Eight pairs in 24 uncorrelated levels, with a repulsion that is offset near the Fermi level

A grain has 24 twofold levels at ε₁, …, ε₂₄ = 0, 0.5, 0.8, 1, 1.1, 4.8, 5.7, 6.8, 7.5, 9.7, 9.8, 10.3, 11.5, 13.5, 14.3, 14.5, 14.8, 15.1, 16.6, 18.4, 19.7, 20.7, 23, 23. With b_i† creating a pair in level i and n_i = b_i†b_i = 0 or 1, H = Σ 2ε_i n_i − Σ G_ij b_i†b_j, where G_ij = 0.3 if both i and j lie in 6…11, and −0.3 otherwise. Bound the lowest energy E of 16 electrons that are all paired (735,471 states).

Bounds are rounded outwards (lower ones down, upper ones up). Gaps come from the printed numbers.

The best single filling of eight levels gives E ≤ 41.4 + 0.6 = 42. Second-order perturbation theory lowers that by 0.3²/1.4 + 0.3²/3.6 + 0.3²/5.4 + 0.3²/5.8 + … (128 terms) ≈ 0.643, to 41.357, an uncertified estimate. ⟨H⟩ is linear in the positive matrix P_ij = ⟨b_i†b_j⟩ of trace 8, and a single pair's energies are ≥ 0.13, 1.12, 1.72, 2.09, …, so E ≥ 8·0.13 = 1.04. Yang's cap of 8·17/24 = 17/3 on P's eigenvalues gives E ≥ (17/3)·0.13 + (7/3)·1.12 ≥ 3.35.

Projected BCS gives E ≤ 41.500, a gain of 0.5 on the single filling, and gaps are shares of that. Minimizing ⟨H⟩ under more and more conditions that every state obeys (⪰ 0 marks a Gram matrix) gives lower bounds:
(1) P ⪰ 0, ⟨n_i⟩ ≤ 1 and Σ⟨n_i⟩ = 8 (300 moments, 0.1 s): E ≥ 33.861, gap 1528%. This optimum has |P(6,7)| = 1.00, above √((1 − ⟨n₆⟩)(1 − ⟨n₇⟩)) = √((1 − 1.00)(1 − 1.00)), which (2) forbids.
(2) Holes, ⟨b_i b_j†⟩ ⪰ 0 (300 moments, 0.1 s): E ≥ 41.212, gap 58%.
(3) Positive density matrices for all 276 sets of two levels (576 moments, 0.9 s): E ≥ 41.212, no gain to these digits.
(4) ⟨n_i n_j⟩ ⪰ 0 and Σ_j ⟨n_i n_j⟩ = 8⟨n_i⟩ (576 moments, 0.9 s): E ≥ 41.217, gap 57%. This optimum violates (5), with the eigenvalue −0.011 at k = 8.
(5) The 48 matrices ⟨m b_i†b_j + (1 − m) b_j b_i†⟩ ⪰ 0, with m = n_k or 1 − n_k and i, j ≠ k (576 moments, 2 s): E ≥ 41.224, gap 55%.
At (5), dropping (2) gives 41.212, (3) gives 41.212 and (4) gives 41.224.

Some of the moments at some of these optima (uncertified), beside the trial states':
optimum | (1) | (2) | (4) | (5) | projected BCS
⟨n₁⟩ | 1.00 | 1.00 | 1.00 | 1.00 | 1.00
⟨n₅⟩ | 1.00 | 1.00 | 1.00 | 1.00 | 1.00
⟨n₆⟩ | 1.00 | 0.98 | 0.98 | 0.98 | 0.98
⟨n₇⟩ | 1.00 | 0.96 | 0.97 | 0.96 | 0.96
⟨n₈⟩ | 0.59 | 0.86 | 0.88 | 0.88 | 0.90
⟨n₉⟩ | 0.27 | 0.14 | 0.13 | 0.13 | 0.12
⟨n₁₀⟩ | 0.07 | 0.02 | 0.02 | 0.02 | 0.02
⟨n₁₁⟩ | 0.06 | 0.02 | 0.02 | 0.02 | 0.02
⟨n₁₂⟩ | 0.00 | 0.01 | 0.01 | 0.01 | 0.003
⟨n₂₄⟩ | 0.00 | 0.0004 | 0.0004 | 0.0004 | 0.0002
P(8,1) | −0.59 | −0.01 | −0.01 | −0.01 | −0.01
P(8,7) | 0.77 | 0.07 | 0.06 | 0.06 | 0.06
P(8,9) | 0.40 | 0.32 | 0.30 | 0.28 | 0.26
P(8,10) | 0.20 | 0.11 | 0.09 | 0.10 | 0.10
P(8,24) | 0.00 | −0.01 | −0.01 | −0.01 | −0.01
P's top eigenvalue | 5.90 | 1.21 | 1.18 | 1.19 | 1.17

In all, E is 41.224 to 41.500, with the lower bound from step (5), whose own certificate isn't printed. Other sectors are bounded by separate runs of step (5) and of the trial states. A single electron added to level 9 blocks it and brings ε = 7.5, for an energy of 49.015 to 49.185, while 8 pairs have 41.224 to 41.500 and 9 have 56.045 to 56.275. The first minus the mean of the other two, an odd–even difference, is 0.127 to 0.551, so an unpaired electron in this level costs energy.